Stretching zero-point energy of triplet CN₂

Consider the 2 bonds of triplet CN₂, leaving out all other motion: 1 and 2 are C–N (1.224 Å, a = 2.74 Å⁻¹). With Δrᵢ a bond's extension and aᵢ its Morse parameter, let xᵢ = aᵢΔrᵢ ∈ ℝ, pᵢ = −i∂/∂xᵢ and yᵢ = 1 − exp(−xᵢ). Wilson's kinetic matrix and B3LYP/def2-TZVPP force constants, rounded and without couplings under 0.4%, give symmetric matrices g and f. In cm⁻¹, H = p·gp + y·fy, with

p·gp = 19.6(p₁² + p₂²) − 21p₁p₂,
y·fy = 32900(y₁² + y₂²) + 25000y₁y₂.

Bound its lowest eigenvalue E. All claims are about this model, not about experiment.

Bounds, including any figure marked "at least" or "at most", are rounded outwards (lower ones down, upper ones up); within lower bounds, ε and d·η/2 are rounded up, and the bonds' energies down, while the full N is shrunk slightly. The percentages below come from the printed numbers.

Uncoupled, each bond would be a Morse oscillator with energy √(gᵢᵢfᵢᵢ) − gᵢᵢ/4, in all 2·798.119 = 1596.238. Since |2gᵢⱼpᵢpⱼ| ≤ ε(gᵢᵢpᵢ² + gⱼⱼpⱼ²) for ε = |gᵢⱼ|/√(gᵢᵢgⱼⱼ), and likewise for f, paying for the cross terms leaves the shares (0.464, 0.464) of the gᵢᵢ and (0.62, 0.62) of the fᵢᵢ. So E ≥ 2·428.43 = 856.86, and with one quantum in bond 1 the next level is at least 1700.08.

Completing a square with any vector field F(x) gives p·gp ≥ div F − F·g⁻¹F. Take F = N(y − η) for a matrix N with diagonal d, so that div F = Σdᵢ(1 − yᵢ), and put η = f⁻¹d/2. What remains is a quadratic form, and

E ≥ tr N − d·η/2 whenever f − Nᵀg⁻¹N ⪰ 0.

For N = diag(642.7, 642.7) that matrix has the pivots 3340, 16.8, and E ≥ 1285.4 − 4.55. The choice N = √(gf) makes the matrix vanish. Its trace is half the sum of the harmonic frequencies 1285.5, 1567.2, which before their rounding is at least 1426.36. It has d = (713.18, 713.18) and η = (0.00785, 0.00785), whose unrounded values give d·η/2 ≤ 5.61. A rounded version that passes the test exactly is N = [713.17, −70.42; −70.42, 713.17], which gives 1420.7.

From above, take the product of exp(−bᵢ(1 − mᵢ)xᵢ + bᵢyᵢ), with b = (40.97, 40.97) and means ⟨y⟩ = m = (0.00884, 0.00884). Its energy is 795.91 (kinetic) + 795.93 (variances) + 7.10 (m·fm). Ritz's method multiplies it by polynomials in y. Each distance below is to the best opposite bound, 1420.75 or 1422.0, relative to the anharmonic correction 5.61.

method | bound | distance | time
N diagonal | ≥ 1280.85 | 2520% | 20 ms
N full (4 entries) | ≥ 1420.75 | 22% | <1 ms
degree 0 (1 function) | ≤ 1599.0 | 3180% | 10 ms
degree 2 (6 functions) | ≤ 1441.4 | 368% | 10 ms
degree 4 (15 functions) | ≤ 1424.5 | 67% | 10 ms
degree 6 (28 functions) | ≤ 1422.3 | 28% | 10 ms
degree 8 (45 functions) | ≤ 1422.0 | 22% | 10 ms

Temple's inequality, with the variance 467.4 at degree 8 and the next level's bound 1700.08, gives E ≥ 1420.2. That is no better than the full N. So 1420.75 ≤ E ≤ 1422.0 for triplet CN₂, and the uncoupled value is too high by at least 170.

Relative to the diagonal, bonds 1 and 2 are coupled by −0.536 in g and 0.380 in f, and their y's have correlation −0.457 in the Ritz state. Ignoring it costs at most 150 from below (N diagonal) and at most 180 from above (a product).

Gaps and ratios use the printed bounds unless stated. Intermediate decimals and uncertified values are each rounded from full precision. The final lower bound is that of the full N, kept to eight decimals. The rounded N that is printed proves less.